Free fermions in disguise: an open chain of seven spins with multi-spin terms

Each site has a spin ½ with Pauli matrices X, Y, Z, and a string is a product of these. Enclose the lowest eigenvalue E₀ of
  (a) H = −2X₁ − 2Z₁X₂ − 2Z₁Z₂X₃ − Z₃X₄ − 2Z₃Z₄X₅ − Z₃Z₄Z₅X₆ − Z₅Z₆X₇
  (b) H = −X₁ − Z₁X₂ − 2Z₁Z₂X₃ − Z₃X₄ − Z₃Z₄X₅ − Z₃Z₄Z₅X₆ − 2Z₅Z₆X₇
  (c) H = −3X₁ − Z₁X₂ − Z₁Z₂X₃ − 2Z₃X₄ − Z₃Z₄X₅ − Z₃Z₄Z₅X₆ − Z₅Z₆X₇
  (d) H = −2X₁ − Z₁X₂ − Z₁Z₂X₃ − 2Z₃X₄ − 2Z₃Z₄X₅ − 2Z₃Z₄Z₅X₆ − 2Z₅Z₆X₇

Bounds, including intermediate ones, are rounded outwards (lower ones down, upper ones up). Percentages come from the rounded numbers as printed.

(a) A sum Σ aP of mutually anticommuting strings squares to Σ a², so it is at least −√(Σ a²). Splitting the terms into such groups,
  −2X₁ − 2Z₁X₂ − 2Z₁Z₂X₃ ≥ −√(4 + 4 + 4) = −2√3
  −2Z₃Z₄X₅ − Z₃Z₄Z₅X₆ − Z₅Z₆X₇ ≥ −√(4 + 1 + 1) = −√6
  −Z₃X₄ ≥ −1
and E₀ ≥ −1 − 2√3 − √6 ≥ −6.9136.

Among earlier terms, the j-th anticommutes with just those from number k on, where k = 1, 1, 3, 3, 3, 5 for j = 2 to 7. As k never falls, the anticommutation graph is a unit interval graph, with no claw and no chordless cycle beyond triangles. By the theorem of Fendley and of Elman, Chapman and Flammia, the levels are then all the sums Σ ±ε, where the 1/ε² are the roots of Q(u), the sum over commuting subsets of terms of Π(−u·coefficient²). Let Qⱼ be Q for the first j terms. A subset either omits the j-th term or omits its neighbours. From Q₀ = 1,
  Q₁ = Q₀ − 4uQ₀ = 1 − 4u
  Q₂ = Q₁ − 4uQ₀ = 1 − 8u
  Q₃ = Q₂ − 4uQ₀ = 1 − 12u
  Q₄ = Q₃ − uQ₂ = 1 − 13u + 8u²
  Q₅ = Q₄ − 4uQ₂ = 1 − 17u + 40u²
  Q₆ = Q₅ − uQ₂ = 1 − 18u + 48u²
  Q₇ = Q₆ − uQ₄ = 1 − 19u + 61u² − 8u³
So x = ε² is a root of x³ − 19x² + 61x − 8:
  0.37 < ε < 0.38, where it goes from about −0.0026 to 0.42
  1.97 < ε < 1.98, where it goes from about 1.0 to −0.62
  3.86 < ε < 3.87, where it goes from about −9.4 to 3.2

Hence E₀ ≥ −0.38 − 1.98 − 3.87 = −6.23 and E₀ ≤ −6.200, with a gap of at least 0.74 to the next distinct level. Numerically (uncertified) E₀ ≈ −6.2138, so the first bound was 11% too low.

(b) Grouping the terms,
  −X₁ − Z₁X₂ − 2Z₁Z₂X₃ ≥ −√(1 + 1 + 4) = −√6
  −Z₃Z₄X₅ − Z₃Z₄Z₅X₆ − 2Z₅Z₆X₇ ≥ −√(1 + 1 + 4) = −√6
  −Z₃X₄ ≥ −1
and E₀ ≥ −1 − 2√6 ≥ −5.8990.

From Q₀ = 1,
  Q₁ = Q₀ − uQ₀ = 1 − u
  Q₂ = Q₁ − uQ₀ = 1 − 2u
  Q₃ = Q₂ − 4uQ₀ = 1 − 6u
  Q₄ = Q₃ − uQ₂ = 1 − 7u + 2u²
  Q₅ = Q₄ − uQ₂ = 1 − 8u + 4u²
  Q₆ = Q₅ − uQ₂ = 1 − 9u + 6u²
  Q₇ = Q₆ − 4uQ₄ = 1 − 13u + 34u² − 8u³
So x = ε² is a root of x³ − 13x² + 34x − 8:
  0.51 < ε < 0.52, where it goes from about −0.018 to 0.26
  1.79 < ε < 1.8, where it goes from about 0.37 to −0.30
  3.08 < ε < 3.09, where it goes from about −1.7 to 1.9

Hence E₀ ≥ −0.52 − 1.8 − 3.09 = −5.41 and E₀ ≤ −5.380, with a gap of at least 1.02 to the next distinct level. Numerically E₀ ≈ −5.3909, so the first bound was 9.4% too low.

(c) Grouping the terms,
  −3X₁ − Z₁X₂ − Z₁Z₂X₃ ≥ −√(9 + 1 + 1) = −√11
  −2Z₃X₄ − Z₃Z₄X₅ − Z₃Z₄Z₅X₆ ≥ −√(4 + 1 + 1) = −√6
  −Z₅Z₆X₇ ≥ −1
and E₀ ≥ −1 − √6 − √11 ≥ −6.7662.

From Q₀ = 1,
  Q₁ = Q₀ − 9uQ₀ = 1 − 9u
  Q₂ = Q₁ − uQ₀ = 1 − 10u
  Q₃ = Q₂ − uQ₀ = 1 − 11u
  Q₄ = Q₃ − 4uQ₂ = 1 − 15u + 40u²
  Q₅ = Q₄ − uQ₂ = 1 − 16u + 50u²
  Q₆ = Q₅ − uQ₂ = 1 − 17u + 60u²
  Q₇ = Q₆ − uQ₄ = 1 − 18u + 75u² − 40u³
So x = ε² is a root of x³ − 18x² + 75x − 40:
  0.78 < ε < 0.79, where it goes from about −0.81 to 0.040
  2.3 < ε < 2.31, where it goes from about 1.1 to −0.38
  3.47 < ε < 3.48, where it goes from about −0.90 to 4.5

Hence E₀ ≥ −0.79 − 2.31 − 3.48 = −6.58 and E₀ ≤ −6.550, with a gap of at least 1.56 to the next distinct level. Numerically E₀ ≈ −6.5686, so the first bound was 3.0% too low.

(d) Grouping the terms,
  −2X₁ − Z₁X₂ ≥ −√(4 + 1) = −√5
  −Z₁Z₂X₃ − 2Z₃X₄ − 2Z₃Z₄X₅ − 2Z₃Z₄Z₅X₆ ≥ −√(1 + 4 + 4 + 4) = −√13
  −2Z₅Z₆X₇ ≥ −2
and E₀ ≥ −2 − √5 − √13 ≥ −7.8417.

From Q₀ = 1,
  Q₁ = Q₀ − 4uQ₀ = 1 − 4u
  Q₂ = Q₁ − uQ₀ = 1 − 5u
  Q₃ = Q₂ − uQ₀ = 1 − 6u
  Q₄ = Q₃ − 4uQ₂ = 1 − 10u + 20u²
  Q₅ = Q₄ − 4uQ₂ = 1 − 14u + 40u²
  Q₆ = Q₅ − 4uQ₂ = 1 − 18u + 60u²
  Q₇ = Q₆ − 4uQ₄ = 1 − 22u + 100u² − 80u³
So x = ε² is a root of x³ − 22x² + 100x − 80:
  1 < ε < 1.01, where it goes from about −1.0 to 0.18
  2.21 < ε < 2.22, where it goes from about 0.12 to −1.8
  4.01 < ε < 4.02, where it goes from about −2.7 to 11

Hence E₀ ≥ −1.01 − 2.22 − 4.02 = −7.25 and E₀ ≤ −7.220, with a gap of at least 2 to the next distinct level. Numerically E₀ ≈ −7.2311, so the first bound was 8.4% too low.